Which importance score picks the best cubic operators

Example 1: the molecule BClO (SMILES O=BCl) with its B–Cl bond stretched to 1.90 Å, in 6-31G

The molecule BClO (SMILES O=BCl), with its B–Cl bond stretched from 1.64 to 1.90 Å. Its nuclei are fixed at these points, in Å:
O 0 0 1.952
B 0 0 0.758
Cl 0 0 −1.142
We keep 16 electrons in 24 localized RHF/6-31G orbitals, and freeze 14 core electrons. Filled in Hartree–Fock: 1 = sp(O), 2 = σ(O–B), 3 = πx(O–B), 4 = πy(O–B), 5 = σ(B–Cl), 6 = s(Cl), 7 = px(Cl), 8 = py(Cl). Empty: 9 = σ*(O–B), 10 = πx*(O–B), 11 = πy*(O–B), 12 = σ*(B–Cl). Outer (empty, and beyond the valence shells): 13–16 = s, px, py, pz on O; 17–20 = s, px, py, pz on B; 21–24 = s, px, py, pz on Cl.

H is the Hamiltonian in these orbitals, defined by its integrals rounded to doubles, and E₀ is its lowest singlet energy, in this finite basis and not the continuum. Energies are in millihartree, measured from the Hartree–Fock energy, rounded to −559.02079 hartree. Hartree–Fock means the solution that our iterations reach, which need not be the lowest. Bounds are proved, rounding errors included, and other numbers are only computed. The bounds are rounded outwards, and the windows between them come from the printed numbers. A solve can stop short of its optimum, usually by under 0.1 millihartree, so two solves of the same program can differ slightly.

A lower bound L comes from a semidefinite program that writes H − L as a sum of squares, plus terms that vanish at this electron number and spin. The P, Q and G conditions supply the squares O†O in which O is a sum of terms a_p a_q (P), of terms a†_p a†_q (Q), or of terms a†_p a_q and a constant (G). The T2′ condition supplies (C + u)†(C + u) + (C + v)(C + v)†, whose three-body parts cancel. Here C is a sum of cubic terms a†_p a_q a_r, and u and v are sums of single annihilators. We use the doublet part of T2′, in which C has spin ½ and is a sum of terms E_pq a_r, where E_pq = a†_p↑ a_q↑ + a†_p↓ a_q↓. The dual program minimizes the energy over one- and two-electron density matrices that give the vanishing terms a zero mean and no allowed square a negative one. No real state need have these relaxed density matrices. A square's mean is a quadratic form in its coefficients, so each condition says that this form's matrix has no negative eigenvalue. To write it, we normal-order the terms with respect to Hartree–Fock, and count distinct products of spin-orbital operators as orthonormal.

An upper bound comes from a trial state, for which we try two or more choices of orbitals and starting point, suggested by a rough solve with T2′, and keep the most promising. Apart from the bound, we compute the state's second-order perturbation correction, from a random sample of its terms if there are too many to sum.

A selected-CI trial state of about 1 million determinants in natural orbitals gives E₀ ≤ −246.9, and second-order perturbation theory would lower its energy by 0.69. P, Q and G give E₀ ≥ −299.9, so the window between the bounds is 53.0 wide.

The whole T2′ matrix has rows for 24³ = 13824 index triples pqr. It gives E₀ ≥ −249.5, a window of 2.6. We now start from no triples, and add them in batches. In each round every score below proposes the remaining triples that it ranks highest, we solve with each proposal, and we keep the one that gains most. The batches' sizes are drawn at random, first as 2% to 4% of all triples and then as 45% to 90% of those that we have, and rounded to one figure. We stop once we have 97% of the whole matrix's gain, or when the next batch, before rounding, would take us past 70% of its triples. The triples pqr and prq go together, with the larger of their scores. We work out the scores with energies in hartree, and add 10⁻⁷ d_p d_q d_r to break ties. Here d_p is how far the trial state's occupation of p lies from Hartree–Fock's, and Γ_ps,qr = Σ_στ ⟨a†_pσ a†_sτ a_rτ a_qσ⟩ is the two-electron density matrix.
- median change: the median of d_p, d_q and d_r.
- occupied indices: how many of p, q and r are occupied in Hartree–Fock.
- relaxed Γ: the sum of Γ_ps,qr² over s in the present relaxed density matrices, for p and s different from q and r.
- trial Γ: the sum of Γ_ps,qr² over s in the trial state, for p and s different from q and r.
- discrepancy: the sum over s of the squared difference between the present relaxed Γ_ps,qr and the trial state's.
- eigenvectors: the squared coefficient of the triple in the ten lowest eigenvectors of the whole T2′ matrix at the present relaxed density matrices, each weighted by the size of its eigenvalue, and averaged over pqr and prq.
- random: a random number.

In order of the orbitals, d = 0.022, 0.020, 0.061, 0.061, 0.040, 0.014, 0.017, 0.017, 0.022, 0.057, 0.057, 0.041, 0.005, 0.009, 0.009, 0.008, 0.003, 0.002, 0.002, 0.004, 0.007, 0.010, 0.010, 0.004.

Before trying a change, we find the lowest and the fifth-lowest eigenvalue of the enlarged T2′ matrix at the present relaxed density matrices, in thousandths. A negative eigenvalue is a violation, and any above −0.05 is shown as 0. For each proposal we also give its two highest triples, and its commonest patterns. A pattern such as e†ff says that p is an empty valence orbital and q and r are filled, and o is outer.

Round 1, with a batch of at most 400 triples.
score | highest triples | patterns | lowest eigenvalue | fifth
median change | (3,3,3) (3,4,3) | f†fo 24%, f†ff 20%, f†fe 18% | −4.0 | −1.6
occupied indices | (3,3,3) (3,4,3) | f†ff 100% | −2.7 | −0.1
relaxed Γ | (10,4,3) (11,4,3) | e†ff 26%, o†ff 20%, f†ee 19% | −10.6 | −3.1
trial Γ | (11,4,3) (10,4,3) | f†eo 24%, o†ff 21%, e†ff 18% | −8.4 | −2.5
discrepancy | (4,4,3) (3,4,3) | e†ff 28%, f†fe 26%, f†ff 24% | −7.4 | −3.3
eigenvectors | (4,11,4) (3,10,3) | f†fe 41%, f†ff 24%, e†fe 15% | −11.8 | −5.9
random | (18,20,14) (23,23,21) | o†fo 16%, o†oo 15%, f†fo 13% | 0 | 0
Gains (here and below, from the unrounded bounds), largest first: relaxed Γ 5.5, trial Γ 3.7, eigenvectors 3.4, discrepancy 2.5, median change 0.16, occupied indices 0.03, random 0.00.
The best proposal makes 399 triples and gives E₀ ≥ −294.4, a window of 47.5.

Round 2, with a batch of at most 300 triples.
score | highest triples | patterns | lowest eigenvalue | fifth
median change | (3,3,3) (3,4,3) | f†fo 32%, f†ff 27%, f†fe 14% | −8.2 | −2.7
occupied indices | (3,3,3) (3,4,3) | f†ff 100% | −9.4 | −2.2
relaxed Γ | (10,7,4) (11,8,3) | f†eo 34%, o†ff 23%, e†ff 18% | −6.5 | −4.0
trial Γ | (5,21,12) (3,14,11) | f†eo 34%, o†ff 20%, f†oo 13% | −4.1 | −2.2
discrepancy | (8,8,7) (7,8,7) | f†fe 35%, f†ff 33%, e†ff 15% | −11.2 | −5.9
eigenvectors | (3,10,3) (4,11,4) | f†fe 43%, f†ff 31%, e†fe 13% | −12.4 | −9.5
random | (22,23,18) (12,11,2) | o†fo 18%, e†fo 13%, f†oo 11% | −2.8 | −0.5
Gains, largest first: eigenvectors 8.1, relaxed Γ 7.9, discrepancy 7.8, trial Γ 4.7, median change 3.7, occupied indices 3.3, random 0.88.
The best proposal makes 699 triples and gives E₀ ≥ −286.3, a window of 39.4.

Round 3, with a batch of at most 500 triples.
score | highest triples | patterns | lowest eigenvalue | fifth
median change | (4,3,3) (11,3,3) | f†fo 18%, f†ff 11%, f†fe 11% | −2.1 | −1.5
occupied indices | (4,3,3) (3,4,4) | f†ff 84%, f†fe 11% | −2.5 | −1.7
relaxed Γ | (12,7,3) (12,8,4) | f†eo 39%, o†ff 25%, f†oo 14% | −5.6 | −3.6
trial Γ | (5,21,12) (3,14,11) | f†eo 32%, o†ff 21%, f†oo 16% | −3.3 | −2.6
discrepancy | (8,8,7) (7,8,7) | f†eo 26%, o†ff 20%, e†ff 16% | −5.2 | −3.4
eigenvectors | (11,11,8) (10,10,7) | f†ff 28%, f†fe 19%, e†fe 19% | −4.3 | −3.3
random | (1,17,7) (14,12,4) | o†fo 18%, o†oo 15%, f†fo 12% | −1.1 | −0.9
Gains, largest first: relaxed Γ 11.6, discrepancy 9.9, trial Γ 8.9, eigenvectors 5.3, median change 3.3, occupied indices 2.9, random 1.8.
The best proposal makes 1198 triples and gives E₀ ≥ −274.7, a window of 27.8.

Round 4, with a batch of at most 1000 triples.
score | highest triples | patterns | lowest eigenvalue | fifth
median change | (4,3,3) (11,3,3) | e†eo 13%, e†fe 12%, f†fe 12% | −2.7 | −2.4
occupied indices | (4,3,3) (3,4,4) | f†ff 42%, f†fe 30%, f†fo 15% | −3.2 | −2.3
relaxed Γ | (15,3,3) (16,4,4) | f†oo 28%, o†ff 23%, f†eo 20% | −2.7 | −2.0
trial Γ | (1,13,4) (1,13,3) | f†oo 23%, o†ff 20%, f†eo 19% | −2.5 | −1.8
discrepancy | (3,8,3) (4,7,4) | o†ff 25%, f†oo 24%, f†eo 11% | −4.5 | −2.9
eigenvectors | (6,6,1) (6,6,2) | f†ff 17%, f†fe 14%, e†fe 11% | −5.6 | −4.4
random | (12,9,3) (23,15,3) | o†fo 17%, o†oo 14%, f†fo 12% | −1.5 | −0.9
Gains, largest first: eigenvectors 10.4, discrepancy 8.3, relaxed Γ 8.2, trial Γ 8.2, occupied indices 4.7, median change 4.5, random 2.8.
The best proposal makes 2197 triples and gives E₀ ≥ −264.3, a window of 17.4.

Round 5, with a batch of at most 1000 triples.
score | highest triples | patterns | lowest eigenvalue | fifth
median change | (11,3,3) (5,3,3) | e†eo 19%, o†fe 12%, f†fe 10% | −0.8 | −0.5
occupied indices | (5,3,3) (3,5,4) | f†fo 33%, f†ff 25%, f†fe 20% | −0.9 | −0.5
relaxed Γ | (3,11,11) (4,10,10) | f†oo 32%, o†ff 25%, f†eo 22% | −1.6 | −1.2
trial Γ | (1,13,4) (1,13,3) | f†oo 26%, f†eo 22%, o†ff 21% | −1.5 | −1.1
discrepancy | (10,8,4) (11,7,3) | f†oo 38%, o†ff 33%, f†eo 14% | −1.6 | −1.0
eigenvectors | (15,15,1) (14,14,1) | o†fo 33%, o†eo 18%, e†fo 13% | −2.2 | −1.4
random | (17,21,17) (24,19,8) | o†fo 21%, o†oo 16%, f†fo 11% | −0.7 | −0.5
Gains, largest first: trial Γ 6.9, relaxed Γ 6.7, eigenvectors 6.3, discrepancy 5.4, random 2.4, median change 2.1, occupied indices 2.0.
The best proposal makes 3196 triples and gives E₀ ≥ −257.4, a window of 10.5.

Round 6, with a batch of at most 1000 triples.
score | highest triples | patterns | lowest eigenvalue | fifth
median change | (8,3,3) (6,3,3) | e†eo 19%, o†fe 14%, f†fo 12% | −0.9 | −0.4
occupied indices | (3,5,4) (4,5,3) | f†fo 41%, f†ff 25%, f†fe 19% | −0.5 | −0.3
relaxed Γ | (10,8,4) (8,22,10) | f†oo 36%, o†ff 18%, o†fe 11% | −1.2 | −0.6
trial Γ | (6,18,10) (6,19,11) | f†oo 26%, f†fo 14%, o†ff 13% | −0.9 | −0.5
discrepancy | (10,8,4) (8,22,10) | f†oo 28%, o†ff 19%, f†fo 15% | −1.5 | −0.8
eigenvectors | (14,14,1) (15,15,1) | o†fo 34%, o†eo 14%, e†fo 14% | −2.0 | −1.3
random | (3,24,13) (10,15,5) | o†fo 18%, o†oo 16%, f†fo 14% | −0.7 | −0.4
Gains, largest first: eigenvectors 4.7, discrepancy 3.0, relaxed Γ 2.4, trial Γ 2.4, random 1.5, median change 1.4, occupied indices 0.64.
The best proposal makes 4195 triples and gives E₀ ≥ −252.7, a window of 5.8.

Round 7, with a batch of at most 2000 triples.
score | highest triples | patterns | lowest eigenvalue | fifth
median change | (8,3,3) (6,3,3) | f†fo 18%, o†fe 15%, e†eo 15% | −0.5 | −0.3
occupied indices | (3,5,4) (4,5,3) | f†fo 60%, o†ff 16%, f†ff 11% | −0.3 | −0.2
relaxed Γ | (11,7,3) (7,23,11) | f†oo 25%, f†fo 14%, o†fe 12% | −0.6 | −0.5
trial Γ | (6,18,10) (6,19,11) | f†oo 22%, f†fo 17%, o†fe 10% | −0.7 | −0.4
discrepancy | (11,7,3) (7,23,11) | f†oo 24%, f†fo 18%, o†fe 14% | −0.7 | −0.5
eigenvectors | (11,12,6) (10,12,6) | o†fo 28%, o†oo 16%, o†eo 16% | −0.9 | −0.6
random | (11,21,18) (3,12,11) | o†fo 20%, o†oo 18%, f†fo 14% | −0.3 | −0.2
Gains, largest first: trial Γ 2.1, relaxed Γ 2.1, discrepancy 2.1, eigenvectors 1.5, median change 1.2, random 0.96, occupied indices 0.75.
The best proposal makes 6194 triples and gives E₀ ≥ −250.6, a window of 3.7.

So 45% of the triples gain 49.3 of the possible 50.4, or 98%.

Example 2: CuCl₂⁻ with its Cu–Cl3 bond stretched to 3.60 Å (singlet), in 6-31G

The definitions and methods carry over from above, with every symbol now referring to this example.

CuCl₂⁻, linear at the metal, with its Cu–Cl3 bond stretched from 2.13 to 3.60 Å. Its nuclei are fixed at these points, in Å:
Cu 0 0 0.397
Cl2 0 0 2.527
Cl3 0 0 −3.203
We keep 26 electrons in 34 localized RHF/6-31G orbitals, and freeze 38 core electrons. Filled in Hartree–Fock: 1 = dyz(Cu), 2 = dxz(Cu), 3 = dxy(Cu), 4 = dx²−y²(Cu), 5 = dz²(Cu), 6 = s(Cl2), 7 = pz(Cl2), 8 = px(Cl2), 9 = py(Cl2), 10 = s(Cl3), 11 = pz(Cl3), 12 = px(Cl3), 13 = py(Cl3). Empty: 14 = s(Cu). Outer (empty, and beyond the valence shells): 15–26 = s, px, py, pz, px′, py′, pz′, dxy, dyz, dz², dxz, dx²−y² on Cu; 27–30 = s, px, py, pz on Cl2; 31–34 = s, px, py, pz on Cl3.

Energies are in millihartree, measured from the Hartree–Fock energy, rounded to −2557.70568 hartree.

A selected-CI trial state of about 500,000 determinants in localized orbitals gives E₀ ≤ −300.9, and second-order perturbation theory would lower its energy by 3.4. P, Q and G give E₀ ≥ −369.2, so the window between the bounds is 68.3 wide.

The whole T2′ matrix has rows for 34³ = 39304 index triples pqr. It gives E₀ ≥ −308.0, a window of 7.1. We now start from no triples, and add them in batches.
- product: d_p d_q d_r.
- exchange: the exchange integral (pq|qp) times d_r.
- integrals: the sum of (pq|sr)² over s ≠ r.

In order of the orbitals, d = 0.013, 0.013, 0.013, 0.013, 0.097, 0.008, 0.026, 0.016, 0.016, 0.009, 0.025, 0.014, 0.014, 0.101, 0.004, 0.009, 0.009, 0.007, 0.002, 0.002, 0.003, 0.011, 0.011, 0.010, 0.011, 0.011, 0.008, 0.012, 0.012, 0.008, 0.009, 0.013, 0.013, 0.012.

Round 1, with a batch of at most 1000 triples.
score | highest triples | patterns | lowest eigenvalue | fifth
median change | (14,14,14) (5,14,14) | f†ff 19%, f†fo 17%, f†fe 13% | −3.6 | −1.3
product | (14,14,14) (5,14,14) | f†ff 19%, f†fe 16%, f†fo 14% | −3.3 | −1.0
exchange | (3,14,3) (4,14,4) | f†ff 31%, f†fo 21%, o†fo 20% | −6.0 | −1.9
integrals | (1,5,1) (2,5,2) | f†fo 29%, o†fo 20%, o†oo 18% | −5.4 | −2.2
relaxed Γ | (5,14,14) (14,5,5) | o†ff 36%, f†oo 33%, f†eo 14% | −11.4 | −5.4
discrepancy | (10,14,10) (6,14,6) | f†ff 31%, f†fo 25%, o†ff 14% | −9.5 | −3.1
random | (21,27,24) (22,29,29) | o†fo 29%, f†fo 20%, o†oo 18% | 0 | 0
Gains (here and below, from the unrounded bounds), largest first: relaxed Γ 9.6, integrals 5.4, exchange 2.0, discrepancy 0.73, median change 0.22, product 0.15, random 0.00.
The best proposal makes 1000 triples and gives E₀ ≥ −359.6, a window of 58.7.

Round 2, with a batch of at most 500 triples.
score | highest triples | patterns | lowest eigenvalue | fifth
median change | (14,14,14) (14,14,5) | f†ff 19%, f†fe 15%, f†fo 15% | −10.4 | −5.5
product | (14,14,14) (14,14,5) | f†ff 29%, f†fe 21% | −12.1 | −6.6
exchange | (3,14,3) (4,14,4) | f†ff 35%, o†fo 24%, f†fo 20% | −16.3 | −6.6
integrals | (1,5,1) (2,5,2) | f†fo 36%, f†ff 25%, o†fo 20% | −10.6 | −2.6
relaxed Γ | (27,6,6) (6,27,27) | o†ff 45%, f†oo 30% | −6.6 | −3.1
discrepancy | (10,14,10) (6,14,6) | f†ff 55%, f†fo 15%, f†fe 13% | −17.7 | −7.1
random | (12,28,18) (22,23,20) | o†fo 29%, o†oo 22%, f†fo 18% | −4.1 | −0.7
Gains, largest first: integrals 9.7, exchange 9.2, relaxed Γ 7.6, discrepancy 7.1, median change 4.8, product 4.8, random 0.73.
The best proposal makes 1500 triples and gives E₀ ≥ −349.9, a window of 49.0.

Round 3, with a batch of at most 900 triples.
score | highest triples | patterns | lowest eigenvalue | fifth
median change | (14,14,14) (14,14,5) | f†fo 21%, f†ff 20%, f†fe 13% | −10.4 | −5.9
product | (14,14,14) (14,14,5) | f†ff 21%, f†fe 19%, f†fo 14% | −10.4 | −6.0
exchange | (10,14,10) (6,6,5) | o†fo 25%, f†ff 25%, f†fo 25% | −13.1 | −4.6
integrals | (3,17,3) (4,17,4) | o†oo 31%, f†fo 26%, o†fo 22% | −11.0 | −4.4
relaxed Γ | (27,6,6) (6,27,27) | f†oo 38%, o†ff 36% | −6.8 | −3.6
discrepancy | (10,14,10) (13,14,13) | f†fo 33%, f†ff 24%, o†ff 12% | −13.0 | −4.7
random | (6,30,25) (14,21,12) | o†fo 26%, o†oo 21%, f†fo 18% | −1.2 | −0.8
Gains, largest first: integrals 12.8, relaxed Γ 12.7, exchange 8.3, median change 6.2, product 5.9, discrepancy 5.9, random 1.1.
The best proposal makes 2400 triples and gives E₀ ≥ −337.1, a window of 36.2.

Round 4, with a batch of at most 1000 triples.
score | highest triples | patterns | lowest eigenvalue | fifth
median change | (14,14,11) (8,14,14) | f†ff 24%, f†fo 23%, f†fe 11% | −2.5 | −1.9
product | (7,14,5) (14,14,11) | f†ff 24%, f†fe 17%, f†fo 15% | −2.9 | −2.1
exchange | (6,6,5) (10,10,5) | o†fo 26%, f†fo 23%, f†ff 22% | −2.5 | −1.9
integrals | (17,21,17) (4,23,1) | o†oo 41%, f†fo 15%, o†fo 11% | −2.7 | −1.6
relaxed Γ | (4,26,15) (17,8,3) | f†oo 47%, o†ff 39% | −3.5 | −3.1
discrepancy | (14,14,10) (14,14,3) | f†fo 26%, o†ff 23%, f†ff 20% | −3.2 | −2.2
random | (29,16,1) (10,27,11) | o†fo 28%, o†oo 24%, f†fo 17% | −0.7 | −0.5
Gains, largest first: relaxed Γ 10.4, integrals 6.6, discrepancy 5.3, median change 3.9, product 3.7, exchange 3.4, random 0.93.
The best proposal makes 3399 triples and gives E₀ ≥ −326.8, a window of 25.9.

Round 5, with a batch of at most 2000 triples.
score | highest triples | patterns | lowest eigenvalue | fifth
median change | (14,14,11) (14,14,8) | f†fo 31%, f†ff 26% | −3.7 | −2.2
product | (7,14,5) (14,14,11) | f†fo 20%, f†ff 17%, e†fo 12% | −3.3 | −2.2
exchange | (6,6,5) (10,10,5) | o†fo 26%, o†oo 18%, f†fo 16% | −3.6 | −2.6
integrals | (17,21,17) (4,23,1) | o†oo 42%, o†fo 17%, f†fo 14% | −4.0 | −2.6
relaxed Γ | (15,4,1) (15,4,2) | f†oo 39%, o†ff 33% | −3.0 | −1.9
discrepancy | (14,14,10) (14,14,4) | f†fo 36%, o†ff 23%, f†ff 17% | −3.5 | −2.0
random | (25,23,7) (28,13,5) | o†fo 26%, o†oo 21%, f†fo 18% | −1.2 | −0.8
Gains, largest first: integrals 7.7, relaxed Γ 7.3, discrepancy 5.9, exchange 5.6, product 4.3, median change 4.1, random 1.5.
The best proposal makes 5399 triples and gives E₀ ≥ −319.1, a window of 18.2.

Round 6, with a batch of at most 4000 triples.
score | highest triples | patterns | lowest eigenvalue | fifth
median change | (14,14,12) (14,14,13) | f†fo 37%, f†ff 27%, o†ff 15% | −2.0 | −1.7
product | (7,14,5) (7,5,5) | f†fo 20%, f†ff 12%, o†fo 10% | −2.7 | −1.9
exchange | (10,10,5) (12,12,5) | o†fo 27%, f†fo 21%, f†ff 16% | −2.7 | −1.8
integrals | (16,19,7) (19,16,7) | o†fo 33%, o†oo 27%, f†fo 13% | −2.3 | −1.8
relaxed Γ | (22,9,2) (22,8,1) | f†oo 42%, o†ff 31% | −2.0 | −1.6
discrepancy | (14,14,12) (14,14,13) | o†ff 29%, f†oo 22%, f†fo 21% | −2.3 | −1.8
random | (33,24,2) (7,28,13) | o†fo 30%, o†oo 20%, f†fo 18% | −1.0 | −0.6
Gains, largest first: relaxed Γ 6.8, integrals 6.3, discrepancy 6.0, product 3.4, exchange 3.4, median change 2.3, random 1.8.
The best proposal makes 9398 triples and gives E₀ ≥ −312.3, a window of 11.4.

Round 7, with a batch of at most 8000 triples.
score | highest triples | patterns | lowest eigenvalue | fifth
median change | (14,14,12) (14,14,13) | f†fo 51%, f†ff 21%, o†ff 10% | −1.6 | −1.1
product | (9,5,5) (8,5,5) | f†fo 32%, o†fo 18%, f†ff 17% | −1.8 | −1.2
exchange | (10,10,5) (12,12,5) | o†fo 34%, f†fo 23%, o†oo 17% | −2.0 | −1.3
integrals | (16,19,7) (19,16,7) | o†fo 37%, o†oo 34%, f†fo 12% | −2.1 | −1.5
relaxed Γ | (6,25,25) (25,6,6) | o†fo 27%, f†fo 20%, f†oo 15% | −1.9 | −1.4
discrepancy | (14,14,12) (14,14,13) | o†fo 33%, f†fo 23%, f†ff 11% | −1.9 | −1.5
random | (9,32,22) (24,28,5) | o†fo 32%, o†oo 23%, f†fo 21% | −1.0 | −0.7
Gains, largest first: integrals 3.7, relaxed Γ 3.2, discrepancy 3.2, exchange 2.7, product 1.9, median change 1.6, random 1.5.
The best proposal makes 17397 triples and gives E₀ ≥ −308.6, a window of 7.7.

So 44% of the triples gain 60.6 of the possible 61.2, or 99%.